Pairing of 35 active electrons in shells of a cubic grain: quasi-spin bounds

Above 13 frozen levels, the model keeps four levels at ε = 0, 2, 3, 6 (in model units), with room for 4, 6, 6, 6 time-reversed pairs. Of the 35 electrons, one in level 1 stays unpaired (seniority 1), and its fixed energy 0 is left out. With p_j pairs in level j, and S₊ = Σ S_j₊ creating a pair in any state,
H = 4 p₂ + 6 p₃ + 12 p₄ − G S₊S₋, G = 0.8.
Bound the lowest energy E in this sector.

Bounds are rounded outwards (lower ones down, upper ones up), and the terms that go into them to the safe side. Gaps come from the printed numbers, unless stated otherwise.

Blocking leaves Ω = 3, 6, 6, 6 places for 17 pairs. The levels are quasi-spins 3/2, 3, 3, 3, with S_j₊S_j₋ = p_j(Ω_j − p_j + 1). The Fermi sea p = (3, 6, 6, 2) gives E ≤ 84 − 0.8·(3·1 + 6·1 + 6·1 + 2·5) = 64. The total quasi-spin is ≤ 21/2, so its Casimir gives S₊S₋ ≤ 17·5 = 85 and E ≥ 84 − 0.8·85 = 16. The state φ that attains 85 fills each level to 17/21, and has energy (17/21)·132 − 68 ≤ 38.86.

Hole pairs as bosons. The full levels have Σ 2ε_jΩ_j = 132, and S₊S₋ = S₋S₊ + 13. Since Ω_j − p_j ≥ S_j₋S_j₊/Ω_j, Cauchy–Schwarz shows that each of the 4 missing pairs takes away at most z, for any z > 12 with G Σ Ω_j/(z − 2ε_j) ≤ 1. At z = 24.105 that sum is 0.8·(3/24.105 + 6/20.105 + 6/18.105 + 6/12.105) < 1, so E ≥ 132 − 10.4 − 4·24.105 ≥ 25.18.

Cauchy–Schwarz. Here the hole ordering S₊S₋ = S₋S₊ + 13 does better. With weights w = 0.11, 0.27, 0.28, 0.34 of sum 1, S₋S₊ ≤ Σ S_j₋S_j₊/w_j, so H ≥ Σ f_j(p_j) − 10.4 with convex f_j:
f₁ = −(0.8/0.11)(p + 1)(3 − p), increments −7.27, 7.27, 21.82
f₂ = 4 p − (0.8/0.27)(p + 1)(6 − p), increments −7.85, −1.93, 4.00, 9.93, 15.85, 21.78
f₃ = 6 p − (0.8/0.28)(p + 1)(6 − p), increments −5.43, 0.29, 6.00, 11.71, 17.43, 23.14
f₄ = 12 p − (0.8/0.34)(p + 1)(6 − p), increments 2.59, 7.29, 12.00, 16.71, 21.41, 26.12
The 17 smallest increments end at 21.41 (next: 21.78) and give p = (2, 5, 5, 5), so E ≥ −21.819 + 2.222 + 12.857 + 45.882 − 10.4 ≥ 28.74.

Two-level pieces. Write H as a sum of three pieces, each with one step of the spectrum and a share of G, so that E is at least the sum of their minima. With q pairs above level k, a piece is tridiagonal in q, for two quasi-spins that Perron–Frobenius makes maximal.
k | piece | quasi-spins | q | lowest ≥
1 | 4 q − 0.112 S₊S₋ | 3/2, 9 | 14 to 17 | 47.391
2 | 2 q − 0.152 S₊S₋ | 9/2, 6 | 8 to 12 | 5.566
3 | 6 q − 0.536 S₊S₋ | 15/2, 3 | 2 to 6 | −18.947
Piece 1 has diagonal (47.824, 52.832, 58.288, 64.192) and off-diagonal −0.112·(√180, √192, √102). Shifted by −47.391, its pivots are 0.433, 0.226, 0.259, 12 > 0.
Piece 2 has diagonal (8.552, 10.096, 12.248, 15.008, 18.376) and off-diagonal −0.152·(18, √480, √462, √288). Shifted by −5.566, its pivots are 2.99, 2.02, 1.20, 0.549, 0.69 > 0.
Piece 3 has diagonal (−1.4, −3.44, −3.336, −1.088, 3.304) and off-diagonal −0.536·(√180, √336, √390, √288). Shifted by 18.947, its pivots are 17.5, 12.6, 7.93, 3.72, 0.017 > 0.
Summing all three, E ≥ 34.01.

Barta. No off-diagonal element of H is positive, so E is at least the least local energy Hψ/ψ of any ψ > 0. With the amplitude Π x_j^p_j on each placement of the 17 pairs, Hψ/ψ = Σ 2ε_j p_j − G[17 + (Σ p_j/x_j)(Σ (Ω_j − p_j) x_j)]. For x = 1, 0.833, 0.75, 0.502, the five lowest of the 34 fillings p and the highest are
(3, 6, 6, 2): 84 − 0.8·(17 + 22.187·2.008) ≥ 34.75
(0, 5, 6, 6): 128 − 0.8·(17 + 25.955·3.833) ≥ 34.81
(3, 2, 6, 6): 116 − 0.8·(17 + 25.354·3.332) ≥ 34.81
(3, 6, 2, 6): 108 − 0.8·(17 + 24.822·3) ≥ 34.82
(3, 3, 5, 6): 114 − 0.8·(17 + 25.221·3.249) ≥ 34.84
(1, 6, 6, 4): 108 − 0.8·(17 + 24.1711·3.004) ≥ 36.31
So E ≥ 34.75.

The projected BCS state (S₁₊ + 0.82 S₂₊ + 0.73 S₃₊ + 0.49 S₄₊)¹⁷|blocked⟩/17! has a squared norm of about 0.0618, the t¹⁷ coefficient of (1 + t)³ (1 + 0.6724 t)⁶ (1 + 0.5329 t)⁶ (1 + 0.2401 t)⁶. It has ⟨p⟩ ≈ 2.72, 5.19, 5.00, 4.09 and, from unrounded values, Σ 2ε_j⟨p_j⟩ ≤ 99.88609 and ⟨S₊S₋⟩ ≥ 80.55931, so E ≤ 99.88609 − 0.8·80.55931 ≤ 35.4387. Barta's least and greatest local energies Hψ/ψ for a converged ψ > 0 (34 components, 10 ms) give 35.4363 ≤ E ≤ 35.4364, with ⟨p⟩ ≈ 2.71, 5.18, 5.00, 4.10. That upper bound is a gain of 28.5636 on the sea, of which this projected state misses 0.0081%.

The column G = 0.8 gives the gap from each lower bound above to 35.4364, as a share of that gain. The other two use their own gains, and retuned, unrounded bounds.
method | G = 0.2 | G = 0.8 | G = 3.2 | time
Casimir | 693% | 68% | 13% | <1 ms
bosons | 208% | 36% | 8.7% | 60 ms
Cauchy–Schwarz | 5.7% | 23% | 18% | 40 ms
two-level pieces | 40% | 5.0% | 0.27% | 20 ms
Barta | 50% | 2.4% | 0.087% | 20 ms